Raising a lower bound with T1 and T2 operators, a few at a time: 4 electrons in 5 orbitals of the pentadienyl cation with its C3–C4–C5–H11 dihedral at 55°

The pentadienyl cation (C₅H₇⁺, SMILES C=C[CH+]C=C, with its heavy atoms numbered from the left), turned about its C4–C5 bond so that the dihedral C3–C4–C5–H11 is 55° (from 0°). Bond lengths in Å: C3–C4 1.40; C4–C5 1.36; C3–H9 1.09. We keep 4 electrons in 5 localized RHF/6-31G orbitals, and freeze the other 32. Filled in the mean field: 1 = σ(C3–H9), 2 = π(C3–C4–C5). Empty: 3 = π*(C4–C5), 4 = π*(C3–C4), 5 = σ*(C3–H9).

Let a_p and b_p remove an up and a down electron from orbital p, and E_pq = a_p†a_q + b_p†b_q. Then H = Σ h_pq E_pq + ½ Σ (pq|rs) (E_pq E_rs − δ_qr E_ps) is defined by these rounded integrals, with h_pq = h_qp and (pq|rs) = (qp|rs) = (rs|pq). Any others are set to zero. That can drop small repulsion integrals, apart from their mean field, which we add to h. With that and the rounding, this H is only a model of the active space. Energies are in millihartree.
h11 = −2201, h22 = −1601, h33 = −1186, h44 = −1451, h55 = −1277, h12 = 30, h13 = 2, h14 = 8, h15 = −96, h23 = −111, h24 = −117, h25 = 7, h34 = −65, h35 = 13, h45 = 9
(11|11) = 700, (11|22) = 296, (11|33) = 226, (11|44) = 439, (11|55) = 649, (22|22) = 409, (22|33) = 386, (22|44) = 364, (22|55) = 290, (33|33) = 512, (33|44) = 275, (33|55) = 222, (44|44) = 490, (44|55) = 429, (55|55) = 653
(12|12) = 8, (14|14) = 33, (15|15) = 161, (23|23) = 94, (24|24) = 79, (25|25) = 5, (34|34) = 21, (45|45) = 23
(11|12) = −2, (11|13) = −2, (11|15) = 9, (11|23) = 37, (11|24) = 88, (11|25) = −3, (11|34) = 17, (11|45) = −2, (22|12) = −2, (22|14) = −5, (22|15) = 46, (22|23) = 38, (22|24) = −43, (22|25) = −2, (22|34) = −34, (22|45) = −2, (33|13) = −2, (33|14) = −2, (33|15) = 19, (33|23) = −69, (33|24) = −63, (33|34) = −19, (33|35) = 2, (44|15) = 102, (44|23) = 69, (44|24) = 56, (44|34) = −2, (55|13) = −2, (55|15) = −14, (55|23) = 38, (55|24) = 84, (55|25) = −2, (55|34) = 16, (55|45) = −2
(12|13) = 2, (12|14) = 15, (12|24) = −2, (12|25) = 5, (12|35) = 2, (12|45) = 11, (13|14) = 4, (13|45) = 3, (14|25) = 11, (14|35) = 3, (14|45) = 24, (15|23) = 18, (15|24) = 30, (15|34) = 5, (23|24) = −6, (23|34) = −25, (24|34) = 33, (24|35) = −2, (24|45) = −2, (25|45) = 10, (35|45) = 2

E₀ is the lowest energy of this finite-basis H for N↑ = 2 up and N↓ = 2 down electrons. Write u_p = a_p†a_p and d_p = b_p†b_p for the occupations. ⟨H⟩ is linear in the moments, the expectation values of normal-ordered products, which make up the reduced density matrices (RDMs). As H is real, we can take the state to be real, so that a product and its adjoint have the same moment. We also average every state over exchanging up and down, so that ⟨d1⟩ = ⟨u1⟩ and so on. Minimizing ⟨H⟩ over all values of the moments that meet a chosen set of necessary conditions is a semidefinite program, and gives a lower bound (the variational 2-RDM method, or bootstrap).

The N-representability conditions that we impose are:
- Sum rules: ⟨(N↑ − 2)X⟩ = ⟨(N↓ − 2)X⟩ = 0, where X is 1, a_p†a_q or b_p†b_q.
- The square O†O has ⟨O†O⟩ ≥ 0 for every real combination O of the operators in a chosen basis, so that their moment matrix ⟨A†B⟩ is positive semidefinite. It has a block for each way of changing N↑ and N↓, up to exchanging them: a†a (with b†b and 1), a†b, aa, ba, a†a†, a†b†, a and a†. Complete blocks give the P (pair), Q (hole pair) and G (particle–hole) conditions.

For a cubic operator O, the three-body terms cancel in the anticommutator {O†, O} = O†O + OO†, which we take as its square. So ⟨{O†, O}⟩ ≥ 0 is one more condition on the same moments (Erdahl). Cubic operators in the basis get blocks of their own, with entries ⟨{A†, B}⟩. The blocks are a†aa (with b†ba) and b†aa, which if complete give the T2 condition, and aaa and baa, which give T1.

This H is small enough to diagonalize, so we do that first. To make a trial state, we take the main kets of the exact lowest state, and optimize and round their amplitudes. This trial state, which we don't normalize, gives an upper bound. In its kets, pq creates the singlet pair a_p†b_q† + a_q†b_p†, and pp creates a_p†b_p†.
ψ = 1000|11 22⟩ − 145|11 33⟩ − 88|22 55⟩ − 82|11 44⟩ − 33|11 23⟩ − 23|22 44⟩ − 21|15 24⟩ + 13|33 55⟩ − 12|14 25⟩ − 12|15 23⟩ − 9|11 34⟩ + 8|44 55⟩ + 6|11 24⟩ + 6|15 44⟩ − 5|15 33⟩ − 5|22 34⟩ + 4|12 33⟩ + 4|33 44⟩ + 3|12 44⟩ + 3|23 55⟩ + 2|11 35⟩ − 2|13 22⟩ + 2|23 44⟩ + 2|24 33⟩ + |15 34⟩ + |34 55⟩
Its energy is U ≈ −5364.541, and its correlation energy, counted from its first ket, is 38. The orbitals hold 1.98, 1.94, 0.04, 0.02 and 0.02 electrons. By the gap we mean U minus the lower bound, and by a gain or loss a rise or fall of the lower bound. We also use E₀ to judge our progress and decide when to stop.

We start with every linear and quadratic operator in the basis. The bound is then −5366.257.

At each step we look for single operators or small groups that would rule out the current minimizer, and shortlist them, mainly by cheap estimates that use ψ. We try each candidate by solving again, and keep the one that raises the bound most per operator. Those that we show or work through are picked afterwards: the winner, and a sample that favours large gains and violations. Choices are made before rounding, and ties or very near ties are broken arbitrarily. Gains, losses and computed bounds follow from the rounded gaps, so a very small gain or loss shows as zero. Moments, matrix entries, weights and other diagnostics are each rounded from unrounded values, so they can disagree in the last digits, or show as zero when small. Numbers are computed in floating point unless they are called proved. Proved bounds are rounded outwards, and the windows between them come from the printed numbers, as do percentages. By the minimizer we mean the optimal moments, taken near their analytic centre if they aren't unique.

The dual solution is a certificate: it writes ⟨H⟩ as the bound plus nonnegative terms, such as weighted squares. A term's slack is its value in ψ, so the slacks add up to the gap and show where the bound, or ψ, falls short. In a tight certificate, an operator's square can therefore have a large weight only if the operator nearly annihilates ψ. A certificate's split into squares isn't unique, so squares that we quote in different places can come from different splits. If a square averages to −v at the minimizer, forcing it up to zero should raise the bound by about kv²/2, where k is its stiffness. A new operator often gains more than that, since it allows other squares too. One extra solve gives the stiffness of every square: 1/k = gᵀ(∇²Φ)⁻¹g, where g is the gradient of that average with respect to the independent moments, and Φ = −μ Σ log det is the interior-point solver's barrier, summed over the blocks and scalar inequalities, at the central path's point with μ = gap/200.

Step 1. The gap is 1.716. We try 12 candidates, and show 7.
Slack in each block or other part of the certificate, leaving out any that rounds to zero: a†a 1.05, a†b 0.15, aa 0.11, ba 0.21, a†b† 0.20.
Terms with most slack, taking at most one from each block: the square of a5†a4 + b5†b4 + 0.95 a1†a2 + 0.95 b1†b2 + … with weight 40 has 0.51; the square of a2†b2† + 0.68 a1†b1† + 0.14 a3†b3† + 0.11 a4†b4† + … with weight 128 has 0.12.
(a) For A = b2†a5a1,
⟨{A†, A}⟩ = ⟨u2⟩ + ⟨u1u5⟩ − ⟨u1d2⟩ − ⟨u2d5⟩ = −0.0008
So O = A has ⟨{O†, O}⟩ = −0.00080, against 0.00057 in ψ.
Adding b2†a5a1 would give the enlarged matrix the lowest eigenvalue −0.00077, whose eigenvector's square has stiffness 300000, which suggests a gain of 0.089. It gains 0.122.
(b) The minimizer has ⟨u4⟩ = 0.0093 (0.0079 in ψ) and ⟨u2u4⟩ = 0.0001 (0.0007 in ψ). For A = b2a4a2 and B = b3a4a3,
⟨{A†, A}⟩ = 1 − 2⟨u2⟩ − ⟨u4⟩ + ⟨u2u4⟩ + ⟨u2d2⟩ + ⟨u2d4⟩ = 0.0193
⟨{A†, B}⟩ = ⟨a2†b2†b3a3⟩ = −0.1417, ⟨{B†, B}⟩ = 1 − 2⟨u3⟩ − ⟨u4⟩ + ⟨u3u4⟩ + ⟨u3d3⟩ + ⟨u3d4⟩ = 0.969
So O = A + 0.15B has ⟨{O†, O}⟩ = −0.0014, against 0.00068 in ψ.
Adding b2a4a2 and b3a4a3 would give eigenvalue −0.0014 and stiffness 210000, so we expect 0.21. They gain 0.175, though neither helps alone.
(c) For A = b2†b5a1,
⟨{A†, A}⟩ = ⟨u2⟩ − ⟨u1d2⟩ + ⟨u1d5⟩ − ⟨u2u5⟩ = −0.000053
So O = A has ⟨{O†, O}⟩ = −0.000053, against 0.0011 in ψ.
Adding b2†b5a1 would give eigenvalue −0.000053 and stiffness 88000, so we expect less than 0.001. It gains 0.000.
Gains from other candidates: b1a2a1 and b4a5a1 → 0.122; b2a5a1, b4a5a1 and b5a5a2 → 0.145; b4a5a1 → 0.011; b2a3a2, b2a4a2 and b3a4a3 → 0.201.
We keep b2†a5a1, which takes two electrons from σ(C3–H9) and σ*(C3–H9) and puts one into π(C3–C4–C5).

Step 2. The gap is 1.594. We try 30 candidates, and show 8.
The off-diagonal moments that lower the minimizer's energy most, relative to ψ, are ⟨a1†b1†b4a4⟩ = −0.037 (−0.023 in ψ; coefficient 66 in ⟨H⟩, counting every term with this moment), ⟨a2†b2†b4a4⟩ = −0.084 (−0.079 in ψ; coefficient 158 in ⟨H⟩) and ⟨a1†b1†b5a5⟩ = −0.0890 (−0.0872 in ψ; coefficient 322 in ⟨H⟩).
The minimizer has ⟨u4d4⟩ = 0.0088 (0.0071 in ψ) and ⟨a1†b4†b5a2⟩ = −0.0035 (−0.0020 in ψ; coefficient 44 in ⟨H⟩). For A = b4†a4a2 and B = b5†a4a1,
⟨{A†, A}⟩ = ⟨u4⟩ + ⟨u2u4⟩ − ⟨u2d4⟩ − ⟨u4d4⟩ = 0.0000
⟨{A†, B}⟩ = −⟨a1†b4†b5a2⟩ = 0.0035, ⟨{B†, B}⟩ = ⟨u5⟩ + ⟨u1u4⟩ − ⟨u1d5⟩ − ⟨u4d5⟩ = 0.013
So O = A − 0.2B has ⟨{O†, O}⟩ = −0.00088, against 0.00017 in ψ.
Adding b4†a4a2 and b5†a4a1 would give eigenvalue −0.00091 and stiffness 410000, so we expect 0.17. They gain 0.163, and separately they gain 0.001 and 0.000.
Other candidates:
add | lowest eigenvector of the enlarged matrix | eigenvalue −v | eigenvector's square in ψ | k | kv²/2 | gain
b2†a5a2 | b2†a5a1 − 0.2 b2†a5a2 | −0.00014 | 0.00058 | 390000 | 0.004 | 0.010
b4†a5a1 | 0.9 b2†a5a1 − 0.4 b4†a5a1 | −0.00038 | 0.00056 | 1000000 | 0.072 | 0.091
b4†a5a1, b4†a4a2, b5†a4a1 | 0.9 b4†a4a2 − 0.3 b4†a5a1 − 0.3 b5†a4a1 + 0.3 b2†a5a1 | −0.0011 | 0.00031 | 480000 | 0.29 | 0.372
b4†a5a1, b4†a4a2, b5†a4a1, b5†a5a2 | 0.8 b4†a4a2 − 0.4 b5†a5a2 − 0.3 b5†a4a1 − 0.3 b4†a5a1 + … | −0.0014 | 0.00031 | 500000 | 0.49 | 0.501
b5†a5a1 | 0.9 b2†a5a1 + 0.5 b5†a5a1 | −0.00017 | 0.00051 | 180000 | 0.003 | 0.006
b5†a5a3 | 0.9 b2†a5a1 − 0.5 b5†a5a3 | −0.00018 | 0.00063 | 700000 | 0.011 | 0.010
b1a4a1, b2a4a2, b3a4a3, b5a5a4 | 0.9 b2a4a2 − 0.4 b1a4a1 + 0.1 b3a4a3 + 0.05 b5a5a4 | −0.0022 | 0.00037 | 150000 | 0.36 | 0.276
We keep b4†a5a1, b4†a4a2, b5†a4a1 and b5†a5a2. Since b5†a4a1 takes an electron from the nearly empty π*(C3–C4), and its adjoint takes an electron from the nearly empty σ*(C3–H9), both nearly annihilate ψ, and its square averages to only 0.014 there. The new certificate has b5†a4a1 in the square of b4†a4a2 − 0.59 b5†a5a2 − 0.56 b4†a5a1 − 0.45 b5†a4a1 + …, with weight 253.

Step 3. The gap is 1.093. We try 31 candidates, and show 11.
Terms with most slack: the square of b4†a4a2 + 0.91 b2†a5a1 − 0.69 b4†a5a1 − 0.3 b5†a4a1 + … with weight 257 has 0.18; the square of a1†a5 + b1†b5 − 0.14 u3 + 0.46 + … with weight 432 has 0.11.
(a) The minimizer has ⟨u4d5⟩ = 0.0014 (0.0007 in ψ) and ⟨a1†b1†b4a4⟩ = −0.031 (−0.023 in ψ; coefficient 66 in ⟨H⟩). For A = b4†a5a1, B = b4†a4a2 and C = b1†a5a4,
⟨{A†, A}⟩ = ⟨u4⟩ + ⟨u1u5⟩ − ⟨u1d4⟩ − ⟨u4d5⟩ = 0.00089
⟨{A†, B}⟩ = ⟨a1†a5†a4a2⟩ = −0.00015, ⟨{B†, B}⟩ = ⟨u4⟩ + ⟨u2u4⟩ − ⟨u2d4⟩ − ⟨u4d4⟩ = 0.0005
⟨{A†, C}⟩ = −⟨a1†b1†b4a4⟩ = 0.0310, ⟨{B†, C}⟩ = ⟨a1†b2†b5a4⟩ = −0.016, ⟨{C†, C}⟩ = ⟨u1⟩ − ⟨u1d4⟩ − ⟨u1d5⟩ + ⟨u4u5⟩ = 0.98
So O = A − 0.6B − 0.04C has ⟨{O†, O}⟩ = −0.00043, against 0.00022 in ψ.
Adding b1†a5a4 would give eigenvalue −0.00043 and stiffness 470000, so we expect 0.043. It gains 0.106.
(b) For A = b1†a2a1, B = b4†a4a2 and C = b4†a5a1,
⟨{A†, A}⟩ = ⟨u1⟩ + ⟨u1u2⟩ − ⟨u1d1⟩ − ⟨u1d2⟩ = 0.00014
⟨{A†, B}⟩ = ⟨a1†b4†b1a4⟩ = −0.00043, ⟨{B†, B}⟩ = ⟨u4⟩ + ⟨u2u4⟩ − ⟨u2d4⟩ − ⟨u4d4⟩ = 0.0005
⟨{A†, C}⟩ = −⟨a1†b5†b2a4⟩ = 0.00055, ⟨{B†, C}⟩ = ⟨a1†a5†a4a2⟩ = −0.0001, ⟨{C†, C}⟩ = ⟨u4⟩ + ⟨u1u5⟩ − ⟨u1d4⟩ − ⟨u4d5⟩ = 0.0009
So O = A + 0.5B − 0.4C has ⟨{O†, O}⟩ = −0.00042, against 0.00037 in ψ.
Adding b1†a2a1 would give eigenvalue −0.00052 and stiffness 580000, so we expect 0.078. It gains 0.110.
Gains from other candidates: b1†a4a1 → 0.067; b2†a4a3 → 0.034; b3†a5a1 → 0.005; b3†a4a2 → 0.029; b3†a4a3 → 0.008; b5†a2a1 → 0.027; b5†a3a1 → 0.043; b5†a3a2 → 0.003; b1a5a1 and b4a5a4 → 0.018.
We keep b1†a2a1, which takes two electrons from σ(C3–H9) and π(C3–C4–C5) and puts one into σ(C3–H9). The new certificate has b1†a2a1 in the square of b2†a5a1 + 0.85 b4†a4a2 − 0.83 b4†a5a1 + 0.66 b1†a2a1 − 0.38 b5†a4a1 + …, with weight 174, and its cross terms with b1†a2a1 supply 87 of the coefficient 120 of ⟨a1†b4†b2a5⟩ in ⟨H⟩.

Step 4. The gap is 0.983. We try 30 candidates, and show 9.
(a) The minimizer has ⟨a1†b2†b1a3⟩ = −0.0007 (0.0000 in ψ; coefficient 8 in ⟨H⟩). For A = b1†a2a1, B = b2†a3a2 and C = b4†a5a1,
⟨{A†, A}⟩ = ⟨u1⟩ + ⟨u1u2⟩ − ⟨u1d1⟩ − ⟨u1d2⟩ = 0.00031
⟨{A†, B}⟩ = ⟨a1†b2†b1a3⟩ = −0.00070, ⟨{B†, B}⟩ = ⟨u2⟩ + ⟨u2u3⟩ − ⟨u2d2⟩ − ⟨u2d3⟩ = 0.0009
⟨{A†, C}⟩ = −⟨a1†b5†b2a4⟩ = 0.00041, ⟨{B†, C}⟩ = 0, ⟨{C†, C}⟩ = ⟨u4⟩ + ⟨u1u5⟩ − ⟨u1d4⟩ − ⟨u4d5⟩ = 0.0008
So O = A + 0.6B − 0.4C has ⟨{O†, O}⟩ = −0.00041, against 0.00060 in ψ.
Adding b2†a3a2 would give eigenvalue −0.00045 and stiffness 53000, so we expect 0.005. It gains 0.012.
(b) The minimizer has ⟨a1†b1†b4a4⟩ = −0.031 (−0.023 in ψ; coefficient 66 in ⟨H⟩) and ⟨u5⟩ = 0.0091 (0.0087 in ψ). For A = b1a5a1 and B = b4a5a4,
⟨{A†, A}⟩ = 1 − 2⟨u1⟩ − ⟨u5⟩ + ⟨u1u5⟩ + ⟨u1d1⟩ + ⟨u1d5⟩ = 0.00053
⟨{A†, B}⟩ = ⟨a1†b1†b4a4⟩ = −0.0306, ⟨{B†, B}⟩ = 1 − 2⟨u4⟩ − ⟨u5⟩ + ⟨u4u5⟩ + ⟨u4d4⟩ + ⟨u4d5⟩ = 0.98
So O = A + 0.03B has ⟨{O†, O}⟩ = −0.00042, against 0.00011 in ψ.
Adding b1a5a1 and b4a5a4 would give eigenvalue −0.00042 and stiffness 380000, so we expect 0.034. They gain 0.033, though neither helps alone.
(c) The minimizer has ⟨u4d5⟩ = 0.0015 (0.0007 in ψ) and ⟨a1†b1†b4a4⟩ = −0.031 (−0.023 in ψ; coefficient 66 in ⟨H⟩). For A = b4†a5a1, B = b4†a4a2 and C = b1†a5a4,
⟨{A†, A}⟩ = ⟨u4⟩ + ⟨u1u5⟩ − ⟨u1d4⟩ − ⟨u4d5⟩ = 0.00079
⟨{A†, B}⟩ = ⟨a1†a5†a4a2⟩ = −0.00014, ⟨{B†, B}⟩ = ⟨u4⟩ + ⟨u2u4⟩ − ⟨u2d4⟩ − ⟨u4d4⟩ = 0.0006
⟨{A†, C}⟩ = −⟨a1†b1†b4a4⟩ = 0.0306, ⟨{B†, C}⟩ = ⟨a1†b2†b5a4⟩ = −0.019, ⟨{C†, C}⟩ = ⟨u1⟩ − ⟨u1d4⟩ − ⟨u1d5⟩ + ⟨u4u5⟩ = 0.98
So O = A − 0.6B − 0.04C has ⟨{O†, O}⟩ = −0.00062, against 0.00022 in ψ.
Adding b1†a5a4 would give eigenvalue −0.00058 and stiffness 330000, so we expect 0.056. It gains 0.122.
Gains from other candidates: b1†a3a1 → 0.012; b1†a4a1 → 0.034; b1†a5a2 → 0.023; b2†a2a1 → 0.012; b4†a5a4 → 0.003; b5†a2a1 → 0.035.
We keep b1†a5a4, which takes two electrons from π*(C3–C4) and σ*(C3–H9) and puts one into σ(C3–H9). To see why b4†a5a1 and b1†a5a4 go together, note that (b4†a5a1)†|22 44⟩ = −(b1†a5a4)†|11 22⟩. These kets have amplitudes −23 and 1000 in ψ, so they cancel in the adjoint of b4†a5a1 − 0.023 b1†a5a4. Its square averages to 0.000044 in ψ, against 0.00057 for b4†a5a1 alone. The new certificate has b1†a5a4 in the square of b4†a5a1 − 0.97 b4†a4a2 − 0.91 b2†a5a1 − 0.03 b1†a5a4 + …, with weight 211, and its cross terms with b1†a5a4 supply 13 of the coefficient 66 of ⟨a1†b1†b4a4⟩ in ⟨H⟩.

Step 5. The gap is 0.861. We try 30 candidates, and show 8.
Slack by part: a†a 0.27, a†b 0.14, aa 0.05, ba 0.13, a†b† 0.07, b†aa 0.20.
(a) The minimizer has ⟨u2u5⟩ = 0.0067 (0.0080 in ψ) and ⟨a1†a4†a5a2⟩ = −0.0043 (−0.0035 in ψ; coefficient −76 in ⟨H⟩). For A = b5†a5a2, B = b5†a4a1 and C = b5†a3a1,
⟨{A†, A}⟩ = ⟨u5⟩ + ⟨u2u5⟩ − ⟨u2d5⟩ − ⟨u5d5⟩ = 0.00148
⟨{A†, B}⟩ = ⟨a1†a4†a5a2⟩ = −0.00433, ⟨{B†, B}⟩ = ⟨u5⟩ + ⟨u1u4⟩ − ⟨u1d5⟩ − ⟨u4d5⟩ = 0.0137
⟨{A†, C}⟩ = ⟨a1†a3†a5a2⟩ = −0.0044, ⟨{B†, C}⟩ = ⟨u1a3†a4⟩ − ⟨d5a3†a4⟩ = 0.0021, ⟨{C†, C}⟩ = ⟨u5⟩ + ⟨u1u3⟩ − ⟨u1d5⟩ − ⟨u3d5⟩ = 0.027
So O = A + 0.3B + 0.1C has ⟨{O†, O}⟩ = −0.00037, against 0.00017 in ψ.
Adding b5†a3a1 would give eigenvalue −0.00040 and stiffness 270000, so we expect 0.022. It gains 0.029.
(b) The minimizer has ⟨u3⟩ = 0.0227 (0.0219 in ψ). For A = b2a3a2 and B = b4a4a3,
⟨{A†, A}⟩ = 1 − 2⟨u2⟩ − ⟨u3⟩ + ⟨u2u3⟩ + ⟨u2d2⟩ + ⟨u2d3⟩ = 0.00630
⟨{A†, B}⟩ = −⟨a2†b2†b4a4⟩ = 0.0808, ⟨{B†, B}⟩ = 1 − ⟨u3⟩ − 2⟨u4⟩ + ⟨u3u4⟩ + ⟨u3d4⟩ + ⟨u4d4⟩ = 0.970
So O = A − 0.08B has ⟨{O†, O}⟩ = −0.00042, against 0.00020 in ψ.
Adding b2a3a2 and b4a4a3 would give eigenvalue −0.00043 and stiffness 190000, so we expect 0.018. They gain 0.019, though neither helps alone.
Gains from other candidates: b1†a4a1 → 0.044; b1†a5a1 → 0.007; b1†a5a3 → 0.043; b2†a3a2 → 0.012; b4†a2a1 → 0.006; b4†a3a2 → 0.049.
We keep b4†a3a2, which takes two electrons from π(C3–C4–C5) and π*(C4–C5) and puts one into π*(C3–C4). Since b4†a3a2 takes an electron from the nearly empty π*(C4–C5), and its adjoint takes an electron from the nearly empty π*(C3–C4), both nearly annihilate ψ, and its square averages to only 0.0068 there. The new certificate has b4†a3a2 in the square of b4†a4a2 − 0.66 b4†a5a1 + 0.45 b2†a5a1 + 0.2 b1†a2a1 + 0.12 b4†a3a2 + …, with weight 342, and its cross terms with b4†a3a2 supply 16 of the coefficient 16 of ⟨a1†b3†b1a4⟩ in ⟨H⟩.

Step 6. The gap is 0.812. We try 30 candidates, and show 7.
Terms with most slack: the square of b4†a5a1 − b4†a4a2 − 0.93 b2†a5a1 + 0.61 b5†a5a2 + … with weight 209 has 0.16; the square of a1†a5 + b1†b5 − 0.16 u5 + 0.48 + … with weight 465 has 0.09; the square of a1†b1† + 0.09 a5†b5† + 0.05 a2†b4† + 0.05 a4†b2† + … with weight 314 has 0.06.
Off the diagonal, the energy is lowered most by ⟨a2†a4⟩ = 0.0067 (0.0054 in ψ; coefficient −468 in ⟨H⟩), ⟨a1†b2†b3a5⟩ = −0.018 (−0.012 in ψ; coefficient 72 in ⟨H⟩), ⟨a1†b2†b4a5⟩ = −0.024 (−0.020 in ψ; coefficient 120 in ⟨H⟩) and ⟨a1†b2†b5a4⟩ = −0.018 (−0.012 in ψ; coefficient 44 in ⟨H⟩).
add | eigenvector | −v | in ψ | k | kv²/2 | gain
b1†a4a1 | 0.7 b2†a5a1 + 0.5 b4†a4a2 − 0.4 b4†a5a1 − 0.4 b1†a4a1 + … | −0.00031 | 0.00021 | 670000 | 0.032 | 0.045
b1†a5a3 | 0.9 b5†a5a2 + 0.3 b5†a4a1 − 0.3 b4†a4a2 − 0.019 b1†a5a3 + … | −0.00028 | 0.00023 | 610000 | 0.024 | 0.048
b2†a3a2 | 0.7 b1†a2a1 + 0.6 b2†a3a2 − 0.3 b4†a5a1 + 0.2 b5†a4a1 + … | −0.00054 | 0.00040 | 40000 | 0.006 | 0.011
b2†a4a3 | 0.8 b4†a3a2 + 0.4 b4†a4a2 − 0.2 b5†a4a1 + 0.07 b2†a4a3 + … | −0.00015 | 0.00032 | 220000 | 0.002 | 0.005
b4†a4a3 | 0.7 b5†a5a2 + 0.5 b4†a4a3 + 0.4 b5†a4a1 − 0.3 b4†a5a1 + … | −0.00015 | 0.00046 | 210000 | 0.002 | 0.004
b5†a5a4 | 0.7 b2†a5a1 − 0.6 b5†a5a4 − 0.3 b4†a5a1 + 0.3 b4†a4a2 + … | −0.00037 | 0.00025 | 360000 | 0.025 | 0.036
b2a3a2, b4a4a3 | b2a3a2 − 0.08 b4a4a3 | −0.00051 | 0.00019 | 200000 | 0.026 | 0.027
We keep b1†a5a3, which takes two electrons from π*(C4–C5) and σ*(C3–H9) and puts one into σ(C3–H9). The new certificate has b1†a5a3 in the square of b4†a4a2 − 0.74 b4†a5a1 + 0.68 b2†a5a1 + 0.012 b1†a5a3 + …, with weight 258, and its cross terms with b1†a5a3 supply 4.4 of the coefficient 16 of ⟨a1†b1†b4a3⟩ in ⟨H⟩.

Step 7. The gap is 0.764. We try 31 candidates, and show 9.
(a) The minimizer has ⟨u3⟩ = 0.0225 (0.0219 in ψ). For A = b2a3a2 and B = b4a4a3,
⟨{A†, A}⟩ = 1 − 2⟨u2⟩ − ⟨u3⟩ + ⟨u2u3⟩ + ⟨u2d2⟩ + ⟨u2d3⟩ = 0.00615
⟨{A†, B}⟩ = −⟨a2†b2†b4a4⟩ = 0.0805, ⟨{B†, B}⟩ = 1 − ⟨u3⟩ − 2⟨u4⟩ + ⟨u3u4⟩ + ⟨u3d4⟩ + ⟨u4d4⟩ = 0.97
So O = A − 0.08B has ⟨{O†, O}⟩ = −0.00052, against 0.00020 in ψ.
Adding b2a3a2 and b4a4a3 would give eigenvalue −0.00054 and stiffness 200000, so we expect 0.029. They gain 0.028, though neither helps alone.
(b) The minimizer has ⟨u2u5⟩ = 0.0063 (0.0080 in ψ). For A = b5†a5a2, B = b3†a3a2, C = b5†a4a1 and D = b1†a5a3,
⟨{A†, A}⟩ = ⟨u5⟩ + ⟨u2u5⟩ − ⟨u2d5⟩ − ⟨u5d5⟩ = 0.001489
⟨{A†, B}⟩ = −⟨a3†b5†b3a5⟩ = −0.000355, ⟨{B†, B}⟩ = ⟨u3⟩ + ⟨u2u3⟩ − ⟨u2d3⟩ − ⟨u3d3⟩ = 0.00089
⟨{A†, C}⟩ = ⟨a1†a4†a5a2⟩ = −0.004171, ⟨{B†, C}⟩ = 0, ⟨{C†, C}⟩ = ⟨u5⟩ + ⟨u1u4⟩ − ⟨u1d5⟩ − ⟨u4d5⟩ = 0.01366
⟨{A†, D}⟩ = −⟨a1†b2†b3a5⟩ = 0.0135, ⟨{B†, D}⟩ = ⟨a1†b2†b5a3⟩ = −0.0055, ⟨{C†, D}⟩ = 0, ⟨{D†, D}⟩ = ⟨u1⟩ − ⟨u1d3⟩ − ⟨u1d5⟩ + ⟨u3u5⟩ = 0.97
So O = A + 0.3B + 0.3C − 0.01D has ⟨{O†, O}⟩ = −0.000057, against 0.00022 in ψ.
Adding b3†a3a2 would give eigenvalue −0.00012 and stiffness 99000, so we expect 0.001. It gains 0.001.
(c) For A = b2†a5a1 and B = b5†a5a4,
⟨{A†, A}⟩ = ⟨u2⟩ + ⟨u1u5⟩ − ⟨u1d2⟩ − ⟨u2d5⟩ = 0.00002
⟨{A†, B}⟩ = −⟨a1†b5†b2a4⟩ = 0.00048, ⟨{B†, B}⟩ = ⟨u5⟩ + ⟨u4u5⟩ − ⟨u4d5⟩ − ⟨u5d5⟩ = 0.0005
So O = A − 0.6B has ⟨{O†, O}⟩ = −0.00038, against 0.00043 in ψ.
Adding b5†a5a4 would give eigenvalue −0.00038 and stiffness 390000, so we expect 0.028. It gains 0.040.
Gains from other candidates: b1†a4a1 → 0.048; b2†a2a1 → 0.009; b2†a3a2 → 0.010; b2†a4a3 → 0.052; b4†a2a1 → 0.005; b5†a5a3 → 0.005.
We keep b2†a4a3, which takes two electrons from π*(C4–C5) and π*(C3–C4) and puts one into π(C3–C4–C5). Note that (b4†a3a2)†|11 44⟩ = (b2†a4a3)†|11 22⟩. These kets have amplitudes −82 and 1000 in ψ, so they cancel in the adjoint of b4†a3a2 + 0.082 b2†a4a3. Its square averages to 0.00024 in ψ, against 0.0068 for b4†a3a2 alone. The new certificate has b2†a4a3 in the square of b4†a3a2 + 0.2 b2†a5a1 − 0.15 b4†a4a2 + 0.08 b2†a4a3 + …, with weight 231, and its cross terms with b2†a4a3 supply 39 of the coefficient 158 of ⟨a2†b2†b4a4⟩ in ⟨H⟩.

Step 8. The gap is 0.712. We try 30 candidates, and show 8.
(a) The minimizer has ⟨a1†b2†b1a3⟩ = −0.0008 (0.0000 in ψ; coefficient 8 in ⟨H⟩). For A = b1†a2a1, B = b2†a3a2 and C = b1†a5a3,
⟨{A†, A}⟩ = ⟨u1⟩ + ⟨u1u2⟩ − ⟨u1d1⟩ − ⟨u1d2⟩ = 0.00048
⟨{A†, B}⟩ = ⟨a1†b2†b1a3⟩ = −0.00081, ⟨{B†, B}⟩ = ⟨u2⟩ + ⟨u2u3⟩ − ⟨u2d2⟩ − ⟨u2d3⟩ = 0.00113
⟨{A†, C}⟩ = ⟨a1†a2†a5a3⟩ = 0.013, ⟨{B†, C}⟩ = ⟨a1†b2†b5a2⟩ = 0.000, ⟨{C†, C}⟩ = ⟨u1⟩ − ⟨u1d3⟩ − ⟨u1d5⟩ + ⟨u3u5⟩ = 0.97
So O = A + 0.6B − 0.01C has ⟨{O†, O}⟩ = −0.00025, against 0.00059 in ψ.
Adding b2†a3a2 would give eigenvalue −0.00043 and stiffness 75000, so we expect 0.007. It gains 0.028.
(b) The minimizer has ⟨u3d4⟩ = 0.0007 (0.0001 in ψ). For A = b4†a3a2, B = b4†a4a3, C = b2†a4a3 and D = b1†a5a3,
⟨{A†, A}⟩ = ⟨u4⟩ + ⟨u2u3⟩ − ⟨u2d4⟩ − ⟨u3d4⟩ = 0.00694
⟨{A†, B}⟩ = −⟨u3a2†a4⟩ + ⟨d4a2†a4⟩ = −0.00093, ⟨{B†, B}⟩ = ⟨u4⟩ + ⟨u3u4⟩ − ⟨u3d4⟩ − ⟨u4d4⟩ = 0.00048
⟨{A†, C}⟩ = ⟨a2†b2†b4a4⟩ = −0.0805, ⟨{B†, C}⟩ = ⟨a2†a4⟩ − ⟨d3a2†a4⟩ − ⟨d4a2†a4⟩ = 0.0067, ⟨{C†, C}⟩ = ⟨u2⟩ − ⟨u2d3⟩ − ⟨u2d4⟩ + ⟨u3u4⟩ = 0.969
⟨{A†, D}⟩ = ⟨a1†b2†b5a4⟩ = −0.0156, ⟨{B†, D}⟩ = −⟨a1†b4†b5a4⟩ = 0.0004, ⟨{C†, D}⟩ = −⟨a1†b4†b5a2⟩ = 0.002, ⟨{D†, D}⟩ = ⟨u1⟩ − ⟨u1d3⟩ − ⟨u1d5⟩ + ⟨u3u5⟩ = 0.97
So O = A + 0.6B + 0.08C + 0.02D has ⟨{O†, O}⟩ = −0.00026, against 0.00019 in ψ.
Adding b4†a4a3 would give eigenvalue −0.00034 and stiffness 260000, so we expect 0.015. It gains 0.036.
Gains from other candidates: b1†a3a1 → 0.024; b2†a2a1, b2†a3a1 and b3†a5a2 → 0.043; b2†a5a2 → 0.006; b5†a5a1 → 0.009; b5†a5a4 → 0.026; b1a5a1 and b4a5a4 → 0.042.
We keep b4†a4a3, which takes two electrons from π*(C4–C5) and π*(C3–C4) and puts one into π*(C3–C4).

Step 9. The gap is 0.676. We try 30 candidates, and show 12.
(a) The minimizer has ⟨a1†a4†a5a2⟩ = −0.0042 (−0.0035 in ψ; coefficient −76 in ⟨H⟩) and ⟨u4u5⟩ = 0.0006 (0.0002 in ψ). For A = b4†b5a4, B = b2†b1a4 and C = a2†a4a1,
⟨{A†, A}⟩ = ⟨u4⟩ − ⟨u4u5⟩ − ⟨u4d4⟩ + ⟨u4d5⟩ = 0.00145
⟨{A†, B}⟩ = ⟨a1†a4†a5a2⟩ = −0.00425, ⟨{B†, B}⟩ = ⟨u2⟩ − ⟨u1u2⟩ + ⟨u1d4⟩ − ⟨u2d4⟩ = 0.0124
⟨{A†, C}⟩ = −⟨a1†b4†b5a2⟩ = 0.0024, ⟨{B†, C}⟩ = −⟨a1†b2†b1a2⟩ = 0, ⟨{C†, C}⟩ = ⟨u2⟩ − ⟨u1u2⟩ + ⟨u1u4⟩ − ⟨u2u4⟩ = 0.013
So O = A + 0.3B − 0.2C has ⟨{O†, O}⟩ = −0.00042, against 0.00033 in ψ.
Adding a2†a4a1, b2†b1a4 and b4†b5a4 would give eigenvalue −0.00041 and stiffness 160000, so we expect 0.013. They gain 0.018, though none of them helps alone.
(b) For A = b2†a5a1 and B = b1†a4a1,
⟨{A†, A}⟩ = ⟨u2⟩ + ⟨u1u5⟩ − ⟨u1d2⟩ − ⟨u2d5⟩ = 0.00001
⟨{A†, B}⟩ = −⟨a1†b5†b4a2⟩ = 0.00054, ⟨{B†, B}⟩ = ⟨u1⟩ + ⟨u1u4⟩ − ⟨u1d1⟩ − ⟨u1d4⟩ = 0.0020
So O = A − 0.3B has ⟨{O†, O}⟩ = −0.00013, against 0.00036 in ψ.
Adding b1†a4a1 would give eigenvalue −0.00028 and stiffness 720000, so we expect 0.028. It gains 0.034.
(c) The minimizer has ⟨u3d5⟩ = 0.0026 (0.0003 in ψ) and ⟨d1a3†a4⟩ = 0.0025 (0.0019 in ψ; coefficient 68 in ⟨H⟩). For A = b3†a5a1, B = b4†a5a1 and C = b1†a5a4,
⟨{A†, A}⟩ = ⟨u3⟩ + ⟨u1u5⟩ − ⟨u1d3⟩ − ⟨u3d5⟩ = 0.00016
⟨{A†, B}⟩ = ⟨a3†a4⟩ − ⟨d1a3†a4⟩ − ⟨d5a3†a4⟩ = −0.00021, ⟨{B†, B}⟩ = ⟨u4⟩ + ⟨u1u5⟩ − ⟨u1d4⟩ − ⟨u4d5⟩ = 0.00088
⟨{A†, C}⟩ = −⟨a1†b1†b4a3⟩ = 0.0063, ⟨{B†, C}⟩ = −⟨a1†b1†b4a4⟩ = 0.0263, ⟨{C†, C}⟩ = ⟨u1⟩ − ⟨u1d4⟩ − ⟨u1d5⟩ + ⟨u4u5⟩ = 0.98
So O = A + 0.9B − 0.03C has ⟨{O†, O}⟩ = −0.00042, against 0.00023 in ψ.
Adding b3†a5a1 would give eigenvalue −0.00038 and stiffness 360000, so we expect 0.026. It gains 0.039.
Gains from other candidates: b1†a4a3 → 0.008; b2†a3a2 → 0.017; b2†a4a2 → 0.031; b2†a5a4 → 0.016; b5†a5a1 → 0.009; b5†a3a2 → 0.009; b5†a4a2 → 0.006; b5†a5a4 → 0.021; b1a5a1 and b4a5a4 → 0.051.
We keep b3†a5a1, which takes two electrons from σ(C3–H9) and σ*(C3–H9) and puts one into π*(C4–C5). The new certificate has b3†a5a1 in the square of b4†a4a2 − 0.66 b4†a5a1 − 0.49 b3†a5a1 + 0.03 b1†a5a4 + …, with weight 159, and its cross terms with b3†a5a1 supply 4.3 of the coefficient 16 of ⟨a1†b1†b4a3⟩ in ⟨H⟩.

Step 10. The gap is 0.637. We try 30 candidates, and show 8.
(a) The minimizer has ⟨u3d5⟩ = 0.0028 (0.0003 in ψ). For A = b1†a2a1, B = b3†a5a1 and C = b5†a3a1,
⟨{A†, A}⟩ = ⟨u1⟩ + ⟨u1u2⟩ − ⟨u1d1⟩ − ⟨u1d2⟩ = 0.00037
⟨{A†, B}⟩ = −⟨a1†b5†b2a3⟩ = 0.00016, ⟨{B†, B}⟩ = ⟨u3⟩ + ⟨u1u5⟩ − ⟨u1d3⟩ − ⟨u3d5⟩ = 0.00035
⟨{A†, C}⟩ = −⟨a1†b3†b2a5⟩ = −0.00292, ⟨{B†, C}⟩ = −⟨a3†b3†b5a5⟩ = 0.0008, ⟨{C†, C}⟩ = ⟨u5⟩ + ⟨u1u3⟩ − ⟨u1d5⟩ − ⟨u3d5⟩ = 0.025
So O = A − 0.6B + 0.1C has ⟨{O†, O}⟩ = −0.00013, against 0.00027 in ψ.
Adding b5†a3a1 would give eigenvalue −0.00028 and stiffness 910000, so we expect 0.036. It gains 0.031.
(b) For A = b2†a5a1, B = b4†a5a1 and C = b1†a5a2,
⟨{A†, A}⟩ = ⟨u2⟩ + ⟨u1u5⟩ − ⟨u1d2⟩ − ⟨u2d5⟩ = 0.000063
⟨{A†, B}⟩ = ⟨a2†a4⟩ − ⟨d1a2†a4⟩ − ⟨d5a2†a4⟩ = 0.00009, ⟨{B†, B}⟩ = ⟨u4⟩ + ⟨u1u5⟩ − ⟨u1d4⟩ − ⟨u4d5⟩ = 0.0009
⟨{A†, C}⟩ = −⟨a1†b1†b2a2⟩ = −0.00165, ⟨{B†, C}⟩ = −⟨a1†b1†b4a2⟩ = 0.0010, ⟨{C†, C}⟩ = ⟨u1⟩ − ⟨u1d2⟩ − ⟨u1d5⟩ + ⟨u2u5⟩ = 0.030
So O = A − 0.2B + 0.06C has ⟨{O†, O}⟩ = −0.000051, against 0.00048 in ψ.
Adding b1†a5a2 would give eigenvalue −0.00013 and stiffness 2000000, so we expect 0.017. It gains 0.031.
(c) For A = b1a5a1 and B = b4a5a4,
⟨{A†, A}⟩ = 1 − 2⟨u1⟩ − ⟨u5⟩ + ⟨u1u5⟩ + ⟨u1d1⟩ + ⟨u1d5⟩ = 0.00034
⟨{A†, B}⟩ = ⟨a1†b1†b4a4⟩ = −0.0259, ⟨{B†, B}⟩ = 1 − 2⟨u4⟩ − ⟨u5⟩ + ⟨u4u5⟩ + ⟨u4d4⟩ + ⟨u4d5⟩ = 0.98
So O = A + 0.03B has ⟨{O†, O}⟩ = −0.00033, against 0.00011 in ψ.
Adding b1a5a1 and b4a5a4 would give eigenvalue −0.00035 and stiffness 690000, so we expect 0.042. They gain 0.040, though neither helps alone.
Gains from other candidates: b2†a2a1, b2†a3a1 and b5†a5a1 → 0.042; b2†a4a1 → 0.004; b3†a4a1 → 0.006; b4†a5a2 → 0.003; b5†a5a1 → 0.010.
We keep b5†a3a1, which takes two electrons from σ(C3–H9) and π*(C4–C5) and puts one into σ*(C3–H9).

Step 11. The gap is 0.606. We try 30 candidates, and show 10.
Slack by part: a†a 0.22, a†b 0.07, aa 0.04, ba 0.08, a†b† 0.04, b†aa 0.16.
Terms with most slack: the square of b4†a5a1 − 0.62 b2†a5a1 − 0.58 b1†a2a1 + 0.41 b5†a5a2 + … with weight 306 has 0.09; the square of a1†a5 + b1†b5 − 0.17 u5 + 0.53 + … with weight 429 has 0.09.
add | eigenvector | −v | in ψ | k | kv²/2 | gain
b1†a5a2 | 0.8 b2†a5a1 − 0.5 b4†a5a1 − 0.3 b4†a3a2 + 0.07 b1†a5a2 + … | −0.00013 | 0.00027 | 2100000 | 0.018 | 0.031
b2†a2a1, b2†a3a1 | 0.8 b2†a2a1 − 0.4 b2†a5a1 − 0.4 b1†a2a1 + 0.2 b4†a3a2 + … | −0.00079 | 0.00055 | 67000 | 0.021 | 0.030
b2†a2a1, b2†a3a1, b5†a5a1 | 0.7 b2†a2a1 − 0.4 b2†a5a1 − 0.4 b5†a5a1 − 0.2 b1†a2a1 + … | −0.0010 | 0.00042 | 38000 | 0.019 | 0.041
b2†a3a2 | 0.8 b1†a2a1 + 0.5 b2†a3a2 + 0.2 b5†a5a2 + 0.2 b4†a3a2 + … | −0.00030 | 0.00021 | 76000 | 0.003 | 0.011
b2†a4a2 | 0.7 b1†a2a1 + 0.5 b2†a4a2 + 0.3 b2†a5a1 + 0.3 b5†a5a2 + … | −0.00035 | 0.00019 | 240000 | 0.015 | 0.026
b3†a4a2 | 0.6 b3†a4a2 + 0.5 b3†a5a1 − 0.4 b1†a2a1 − 0.3 b5†a5a2 + … | −0.00017 | 0.00021 | 1300000 | 0.019 | 0.023
b4†a5a4 | 0.8 b4†a5a4 − 0.3 b4†a4a3 − 0.3 b4†a3a2 − 0.3 b4†a4a2 + … | −0.00025 | 0.00030 | 130000 | 0.004 | 0.007
b5†a5a1 | 0.6 b2†a5a1 + 0.5 b5†a5a1 − 0.3 b5†a5a2 − 0.3 b1†a2a1 + … | −0.00034 | 0.00025 | 84000 | 0.005 | 0.010
b5†a3a2 | 0.7 b4†a3a2 − 0.5 b4†a4a2 − 0.4 b5†a3a2 + 0.3 b5†a5a2 + … | −0.00014 | 0.00011 | 370000 | 0.004 | 0.008
b1a5a1, b4a5a4 | b1a5a1 + 0.03 b4a5a4 | −0.00032 | 0.000069 | 690000 | 0.035 | 0.034
We keep b1†a5a2, which takes two electrons from π(C3–C4–C5) and σ*(C3–H9) and puts one into σ(C3–H9).

Step 12. The gap is 0.575. We try 30 candidates, and show 10.
add | eigenvector | −v | in ψ | k | kv²/2 | gain
b1†a4a1 | 0.6 b4†a4a2 + 0.4 b5†a5a2 − 0.4 b1†a4a1 + 0.3 b1†a2a1 + … | −0.00028 | 0.00014 | 400000 | 0.016 | 0.029
b1†a4a1, b2†a4a2 | 0.5 b1†a2a1 + 0.5 b2†a4a2 − 0.4 b1†a4a1 + 0.3 b5†a5a2 + … | −0.00060 | 0.00020 | 170000 | 0.031 | 0.048
b2†a2a1 | 0.6 b1†a2a1 + 0.5 b2†a5a1 − 0.4 b2†a2a1 − 0.4 b4†a3a2 + … | −0.00022 | 0.00047 | 110000 | 0.003 | 0.008
b2†a2a1, b2†a3a1, b3†a5a2 | 0.8 b2†a2a1 − 0.3 b1†a2a1 − 0.3 b2†a5a1 + 0.2 b4†a3a2 + … | −0.00086 | 0.00042 | 78000 | 0.029 | 0.047
b2†a4a2 | 0.7 b1†a2a1 + 0.5 b2†a4a2 + 0.3 b5†a5a2 + 0.2 b2†a5a1 + … | −0.00036 | 0.00014 | 190000 | 0.012 | 0.019
b3†a4a1 | 0.6 b4†a3a2 + 0.5 b3†a5a1 − 0.4 b1†a2a1 − 0.08 b3†a4a1 + … | −0.000044 | 0.00017 | 2900000 | 0.003 | 0.007
b3†a4a2 | 0.6 b3†a5a1 + 0.6 b3†a4a2 − 0.4 b1†a2a1 − 0.3 b5†a5a2 + … | −0.00017 | 0.00018 | 1400000 | 0.020 | 0.023
b5†a5a1 | 0.7 b2†a5a1 + 0.6 b5†a5a1 − 0.3 b5†a5a2 + 0.2 b3†a5a1 + … | −0.00037 | 0.00023 | 68000 | 0.005 | 0.008
b5†a5a4 | 0.6 b5†a5a4 − 0.4 b4†a4a2 − 0.4 b5†a5a2 − 0.3 b4†a5a1 + … | −0.00013 | 0.00014 | 580000 | 0.005 | 0.013
b1a5a1, b4a5a4 | b1a5a1 + 0.03 b4a5a4 | −0.00031 | 0.000067 | 850000 | 0.041 | 0.041
We keep b1†a4a1, which takes two electrons from σ(C3–H9) and π*(C3–C4) and puts one into σ(C3–H9). The new certificate has b1†a4a1 in the square of b5†a5a2 + 0.93 b4†a3a2 + 0.57 b4†a5a1 − 0.44 b1†a4a1 + 0.42 b4†a4a2 + …, with weight 102, and its cross terms with b1†a4a1 supply 37 of the coefficient 60 of ⟨a1†b2†b1a4⟩ in ⟨H⟩.

Step 13. The gap is 0.546. We try 30 candidates, and show 8.
add | eigenvector | −v | in ψ | k | kv²/2 | gain
b2†a3a2 | 0.8 b1†a2a1 + 0.4 b2†a3a2 + 0.3 b4†a3a2 − 0.2 b3†a5a1 + … | −0.00015 | 0.00014 | 67000 | 0.001 | 0.006
b2†a4a2 | 0.5 b2†a4a2 − 0.4 b1†a4a1 + 0.4 b1†a2a1 + 0.4 b2†a5a1 + … | −0.00035 | 0.00025 | 92000 | 0.006 | 0.019
b4†a2a1 | 0.6 b4†a4a2 + 0.5 b1†a2a1 − 0.4 b4†a5a1 + 0.008 b4†a2a1 + … | −0.000056 | 0.00012 | 1500000 | 0.002 | 0.007
b5†a2a1 | 0.9 b2†a5a1 − 0.4 b1†a4a1 + 0.2 b5†a5a2 + 0.017 b5†a2a1 + … | −0.00017 | 0.00025 | 1600000 | 0.023 | 0.032
b5†a5a1 | 0.7 b2†a5a1 + 0.5 b5†a5a1 − 0.3 b5†a5a2 − 0.3 b1†a2a1 + … | −0.00035 | 0.00020 | 76000 | 0.005 | 0.013
b5†a3a2 | 0.6 b4†a3a2 − 0.6 b4†a4a2 − 0.4 b5†a3a2 + 0.2 b4†a4a3 + … | −0.00015 | 0.000094 | 380000 | 0.004 | 0.008
b5†a5a4 | 0.6 b5†a5a4 − 0.5 b2†a5a1 − 0.4 b5†a5a2 − 0.3 b4†a5a1 + … | −0.00014 | 0.00023 | 700000 | 0.007 | 0.015
b1a5a1, b4a5a4 | b1a5a1 + 0.025 b4a5a4 | −0.00031 | 0.000066 | 900000 | 0.043 | 0.047
We keep b5†a2a1, which takes two electrons from σ(C3–H9) and π(C3–C4–C5) and puts one into σ*(C3–H9).

Step 14. The gap is 0.514. We try 30 candidates, and show 9.
add | eigenvector | −v | in ψ | k | kv²/2 | gain
b2†a2a1, b2†a3a1 | 0.8 b2†a2a1 − 0.4 b1†a2a1 − 0.3 b2†a5a1 + 0.3 b4†a3a2 + … | −0.00059 | 0.00049 | 82000 | 0.014 | 0.026
b2†a4a2 | 0.6 b2†a4a2 − 0.5 b1†a4a1 + 0.4 b2†a5a1 + 0.2 b4†a4a3 + … | −0.00054 | 0.00014 | 63000 | 0.009 | 0.025
b2†a5a2 | 0.6 b1†a2a1 + 0.4 b2†a5a1 − 0.4 b4†a3a2 − 0.2 b2†a5a2 + … | −0.000079 | 0.00025 | 690000 | 0.002 | 0.006
b2†a5a4 | 0.7 b4†a5a1 − 0.5 b2†a5a1 − 0.3 b4†a4a2 − 0.009 b2†a5a4 + … | −0.000072 | 0.00013 | 2600000 | 0.007 | 0.016
b3†a4a2 | 0.5 b3†a5a1 + 0.5 b3†a4a2 + 0.5 b2†a5a1 − 0.3 b1†a2a1 + … | −0.00016 | 0.00014 | 580000 | 0.007 | 0.020
b5†a5a1 | 0.7 b2†a5a1 + 0.5 b5†a5a1 − 0.3 b5†a5a2 − 0.2 b1†a2a1 + … | −0.00033 | 0.00017 | 75000 | 0.004 | 0.010
b5†a3a2 | 0.7 b4†a3a2 − 0.5 b4†a4a2 − 0.3 b5†a3a2 + 0.2 b4†a4a3 + … | −0.00012 | 0.000083 | 460000 | 0.003 | 0.008
b5†a5a3 | 0.7 b5†a5a3 + 0.5 b4†a4a3 − 0.3 b4†a5a1 + 0.3 b1†a4a1 + … | −0.00028 | 0.00011 | 350000 | 0.014 | 0.021
b1a5a1, b4a5a4 | b1a5a1 + 0.025 b4a5a4 | −0.00026 | 0.000066 | 980000 | 0.033 | 0.038
We keep b2†a4a2, which takes two electrons from π(C3–C4–C5) and π*(C3–C4) and puts one into π(C3–C4–C5). Note that (b2†a4a2)†|11 23⟩ = −(b2†a4a3)†|11 22⟩. These kets have amplitudes −33 and 1000 in ψ, so they cancel in the adjoint of b2†a4a2 − 0.033 b2†a4a3. Its square averages to 0.00058 in ψ, against 0.0016 for b2†a4a2 alone. The new certificate has b2†a4a2 in the square of b4†a5a1 − 0.96 b2†a5a1 − 0.84 b1†a2a1 − 0.4 b2†a4a2 + 0.22 b5†a5a2 + …, with weight 128, and its cross terms with b2†a4a2 supply 22 of the coefficient 40 of ⟨a2†b5†b4a5⟩ in ⟨H⟩.

Step 15. The gap is 0.489. We try 30 candidates, and show 6.
add | eigenvector | −v | in ψ | k | kv²/2 | gain
b2†a2a1, b2†a3a1, b5†a5a1 | 0.7 b2†a2a1 − 0.5 b5†a5a1 − 0.4 b2†a5a1 + 0.2 b5†a5a2 + … | −0.0010 | 0.00030 | 50000 | 0.025 | 0.051
b2†a5a4 | 0.7 b4†a5a1 − 0.5 b2†a5a1 − 0.4 b4†a4a2 − 0.009 b2†a5a4 + … | −0.000080 | 0.00013 | 2000000 | 0.006 | 0.018
b5†a5a1 | 0.7 b2†a5a1 + 0.6 b5†a5a1 − 0.3 b5†a5a2 − 0.3 b1†a2a1 + … | −0.00036 | 0.00015 | 76000 | 0.005 | 0.012
b5†a5a3 | 0.7 b5†a5a3 + 0.4 b4†a4a3 + 0.3 b1†a4a1 − 0.3 b5†a5a2 + … | −0.00023 | 0.00012 | 290000 | 0.008 | 0.018
b5†a5a4 | 0.8 b5†a5a4 + 0.5 b2†a4a2 − 0.2 b4†a5a1 − 0.2 b2†a5a1 + … | −0.00031 | 0.00029 | 190000 | 0.009 | 0.019
b1a5a1, b4a5a4 | b1a5a1 + 0.025 b4a5a4 | −0.00025 | 0.000066 | 1000000 | 0.031 | 0.037
We keep b5†a5a4, which takes two electrons from π*(C3–C4) and σ*(C3–H9) and puts one into σ*(C3–H9). The new certificate has b5†a5a4 in the square of b4†a3a2 − 0.54 b5†a5a4 + 0.48 b4†a5a1 + 0.46 b4†a4a3 + …, with weight 151, and its cross terms with b5†a5a4 supply 78 of the coefficient 96 of ⟨a1†b5†b4a4⟩ in ⟨H⟩.

In tables, O combines the new operators, and perhaps some already in the basis, so that its square has a negative average at the minimizer.

Steps 16 to 22, showing only what we keep:
step | gap | add | O | ⟨{O†, O}⟩ | in ψ | gain
16 | 0.470 | b5†a5a3 | b5†a5a3 + 0.6 b4†a4a3 + 0.5 b5†a5a4 + 0.1 b1†a5a2 | −0.00036 | 0.00035 | 0.029
17 | 0.441 | b3†a4a2 | (no short one found with round coefficients and a sizeable violation) | – | – | 0.017
18 | 0.424 | b4†a4a1, b4†a5a2 | b4†a4a1 + 0.3 b3†a5a1 + 0.3 b4†a5a2 | −0.00028 | 0.00017 | 0.028
19 | 0.396 | b3†a4a1 | b4†a4a1 + 0.3 b4†a5a2 + 0.1 b3†a4a1 | −0.000069 | 0.00013 | 0.013
20 | 0.383 | b4†a3a1 | b4†a4a1 + 0.3 b3†a4a1 + 0.3 b4†a5a2 + 0.15 b4†a3a1 | −0.000082 | 0.000094 | 0.014
21 | 0.369 | b1†a5a1 | b4†a4a1 − 0.4 b1†a5a1 + 0.3 b4†a5a2 + 0.2 b3†a4a1 + 0.1 b4†a3a1 | −0.00012 | 0.000095 | 0.017
22 | 0.352 | b1†a4a3 | (no short one found with round coefficients and a sizeable violation) | – | – | 0.014

Step 23. The gap is 0.338. We try 29 candidates, and show 7.
Slack by part: a†a 0.136, a†b 0.007, aa 0.024, ba 0.046, a†b† 0.012, b†aa 0.113.
Gains from some candidates: b1†a4a2 → 0.009; b2†a2a1 and b3†a3a1 → 0.019; b2†a3a2 → 0.007; b3†a5a4 → 0.004; b4†a5a4 → 0.011; b5†a3a2 → 0.003; b1a5a1 and b4a5a4 → 0.015.
A larger group can help where its members can't. So when progress is slow, we may also add many of a block's operators at once, and repeatedly drop those that the certificate needs least. Of the groups along the way that are small enough for one step (never over 14) and keep over 15% of the gain that the pruning starts with, we take the one that gains most per operator. Blocks that are hardly violated or lack fewer than four operators are left out. A dash means that the operators added gain too little to be worth pruning, or that pruning left no such group. In block a†aa the pruning starts from only 64 of the missing operators.
block | lowest eigenvalue if complete | missing operators | gain from all | group left by pruning | its gain | per operator
a†aa | −0.00081 | 175 | 0.291 | u1a5, u2a5, u3a5, u4a1, u5a1, b1†b5a1, d1a5, b2†b5a2, d2a5, d3a5, d4a1, b4†b1a4, d5a1, b5†b1a5 | 0.014 | 0.0010
b†aa | −0.00068 | 24 | 0.154 | b2†a2a1, b3†a2a1, b3†a5a2, b3†a5a3, b4†a5a4 | 0.064 | 0.013
baa | −0.00047 | 50 | 0.144 | b1a5a1, b4a5a2, b3a5a4, b4a5a4 | 0.031 | 0.0078
We keep b2†a2a1, b3†a2a1, b3†a5a2, b3†a5a3 and b4†a5a4.

Steps 24 and 25, showing only what we keep:
step | gap | add | O | ⟨{O†, O}⟩ | in ψ | gain
24 | 0.274 | b5†a5a1 | b5†a5a1 − 0.8 b4†a5a4 + 0.5 b1†a5a1 − 0.1 b4†a5a2 | −0.00010 | 0.000094 | 0.012
25 | 0.262 | b2†a5a3 | (no short one found with round coefficients and a sizeable violation) | – | – | 0.010

At steps 15 and 18 we also tried adding many operators at once and pruning them, but got no better small group. With 33 operators added, the bound is −5364.793 and the gap is 0.252. We stop here to keep the program small.

To judge what completing one block would gain, we can add up kv²/2 over the negative eigenvectors that it would have at the last minimizer:
block | lowest eigenvalue | Σ kv²/2 | gain
a†aa | −0.00045 | 0.29 | 0.205
b†aa | −0.00028 | 0.033 | 0.068
aaa | 0 | 0 | 0.000
baa | −0.00033 | 0.11 | 0.108
Completing every cubic block would leave a gap of 0.046.

To see which of the first 18 choices still matter, we take each out of the final basis in turn:
operators | gain when added | loss if removed now
b2†a5a1 | 0.122 | 0.110
b4†a5a1, b4†a4a2, b5†a4a1, b5†a5a2 | 0.501 | 0.676
b1†a2a1 | 0.110 | 0.023
b1†a5a4 | 0.122 | 0.104
b4†a3a2 | 0.049 | 0.052
b1†a5a3 | 0.048 | 0.043
b2†a4a3 | 0.052 | 0.040
b4†a4a3 | 0.036 | 0.018
b3†a5a1 | 0.039 | 0.014
b5†a3a1 | 0.031 | 0.026
b1†a5a2 | 0.031 | 0.040
b1†a4a1 | 0.029 | 0.034
b5†a2a1 | 0.032 | 0.037
b2†a4a2 | 0.025 | 0.012
b5†a5a4 | 0.019 | 0.020
b5†a5a3 | 0.029 | 0.014
b3†a4a2 | 0.017 | 0.014
b4†a4a1, b4†a5a2 | 0.028 | 0.050

The sum-of-squares certificate for the conditions that we chose, rounded to rational numbers and verified in exact arithmetic, proves E₀ ≥ −5364.793. These are some of its main squares:
weight | operator | slack
420 | b3a3 − 0.16 b3a2 − 0.16 b2a3 + 0.13 b2a2 + … | 0.002
376 | a1†a5 + 0.93 b1†b5 + 0.23 a2†a4 + 0.39 + … | 0.059
502 | b4†a3a2 + 0.3 b4†a4a3 + 0.28 b2†a5a1 − 0.26 b5†a5a4 + … | 0.019
456 | b4†a5a1 + 0.55 b5†a5a2 − 0.37 b2†a5a1 − 0.35 b4†a4a2 + … | 0.017
198 | b2†a2a1 − 0.41 b3†a4a1 + 0.32 b4†a5a4 − 0.25 b3†a5a2 + … | 0.014
112 | b2†a5a1 − 0.55 b5†a5a4 − 0.44 b1†a4a1 + 0.39 b1†a2a1 + … | 0.027
Note that b3a3|11 33⟩ = b2a2|11 22⟩. These kets have amplitudes −145 and 1000 in ψ, so they cancel in b3a3 + 0.14 b2a2. Its square averages to 0.00011 in ψ, against 0.020 for b3a3 alone.

With the trial state, we have proved −5364.793 ≤ E₀ ≤ −5364.540, a window of 0.253, or 0.67% of ψ's correlation energy. Our earlier diagonalization gave E₀ ≈ −5364.577, so the lower bound is off by 0.216 and the upper by 0.037.